The Neumann gap of a polyomino of 13 squares

· A · · B · ·
· C D E F G H
I J · · · K ·
L · · · · M ·

With ∂ψ/∂n = 0 on the boundary of these 13 unit squares, the continuum −∇² has λ₁ = 0. Bound λ₂. Where is its eigenfunction steepest?

Bounds are rounded outwards (lower ones down, upper ones up). Widths come from the printed bounds.

Let m be the mean of ψ on a square. Over adjacent pairs, Σ(m − m′)² ≤ ∫|∇ψ|², and the variance within the squares is at most ∫|∇ψ|²/π². Adding the variances between and within them gives 1/λ₂ ≤ 1/a + 1/π², where a is the gap of the squares' graph Laplacian.

The graph is a tree. Join every pair of squares by its path. By Cauchy–Schwarz, 13/a is at most the largest total length of the paths through one link.

link | smaller side | sizes | each side's summed distances to it | total length
DE | ACDIJL | 6, 7 | 12, 15 | 6×7 + 7×12 + 6×15 = 216
EF | BFGHKM | 6, 7 | 9, 18 | 6×7 + 7×9 + 6×18 = 213
CD | ACIJL | 5, 8 | 7, 22 | 5×8 + 8×7 + 5×22 = 206
FG | GHKM | 4, 9 | 4, 26 | 4×9 + 9×4 + 4×26 = 176
CJ | IJL | 3, 10 | 3, 31 | 3×10 + 10×3 + 3×31 = 153
IJ | IL | 2, 11 | 1, 41 | 2×11 + 11×1 + 2×41 = 115
GK | KM | 2, 11 | 1, 36 | 2×11 + 11×1 + 2×36 = 105
IL | L | 1, 12 | 0, 52 | 12 + 52 = 64
KM | M | 1, 12 | 0, 47 | 12 + 47 = 59
GH | H | 1, 12 | 0, 38 | 12 + 38 = 50
AC | A | 1, 12 | 0, 36 | 12 + 36 = 48
BF | B | 1, 12 | 0, 33 | 12 + 33 = 45

So a ≥ 13/216 and λ₂ ≥ 0.0598. The Laplacian has the diagonal (1, 1, 3, 2, 2, 3, 3, 1, 2, 2, 2, 1, 1). With 0.0814 taken off it, the pivots are 0.919, 0.919, 1.83, 1.37, 1.19, 0.990, 1.91, 0.394, 1.92, 0.247, 0.0087, −87.8, 1.5×10⁻⁵. Only L's is negative, so a > 0.0814 and λ₂ ≥ 0.0807. From above, try a bilinear ψ with these corner values:

  ·  15  15   · −11 −10   ·   ·
  ·  15  13   4  −8 −13 −18 −19
 21  18  14   3  −6 −16 −18 −19
 21  20  18   ·   · −20 −20   ·
 22  22   ·   ·   · −21 −21   ·

Summed from A to M, ∫|∇ψ|² = (16 + 60 + 82 + 604 + 672 + 364 + 96 + 6 + 34 + 112 + 64 + 16 + 6)/6 = 1066/3, ∫ψ² = (7576 + 3990 + 8140 + 2902 + 444 + 4336 + 9552 + 12324 + 14416 + 11080 + 12352 + 16264 + 15132)/36 = 29627/9 and ∫ψ = 0. Without its mean, ψ gives λ₂ ≤ 0.108. On triangles of diameter h, Crouzeix–Raviart elements with Liu's correction, and conforming linear ones, give these lower and upper bounds:

h | edges | lower | upper | width/upper | time
1 | 92 | 0.088 | 0.110 | 20% | 6 ms
1/2 | 340 | 0.0942 | 0.1026 | 8.2% | 10 ms
1/4 | 1304 | 0.0966 | 0.1000 | 3.4% | 20 ms
1/8 | 5104 | 0.0975 | 0.0989 | 1.4% | 0.2 s (also bounding λ₃ to λ₆)

As the last mesh also gives λ₃ ≥ 0.450, the level is simple. An accurate trial state spends these percentages of its kinetic energy in each square, uncertified:

 ·  1  ·  ·  2  ·  ·
 ·  8 26 28 17  6 <1
 2  6  ·  ·  ·  3  ·
 1  ·  ·  ·  · <1  ·

D, E and F take 71% of it, on 23% of the area.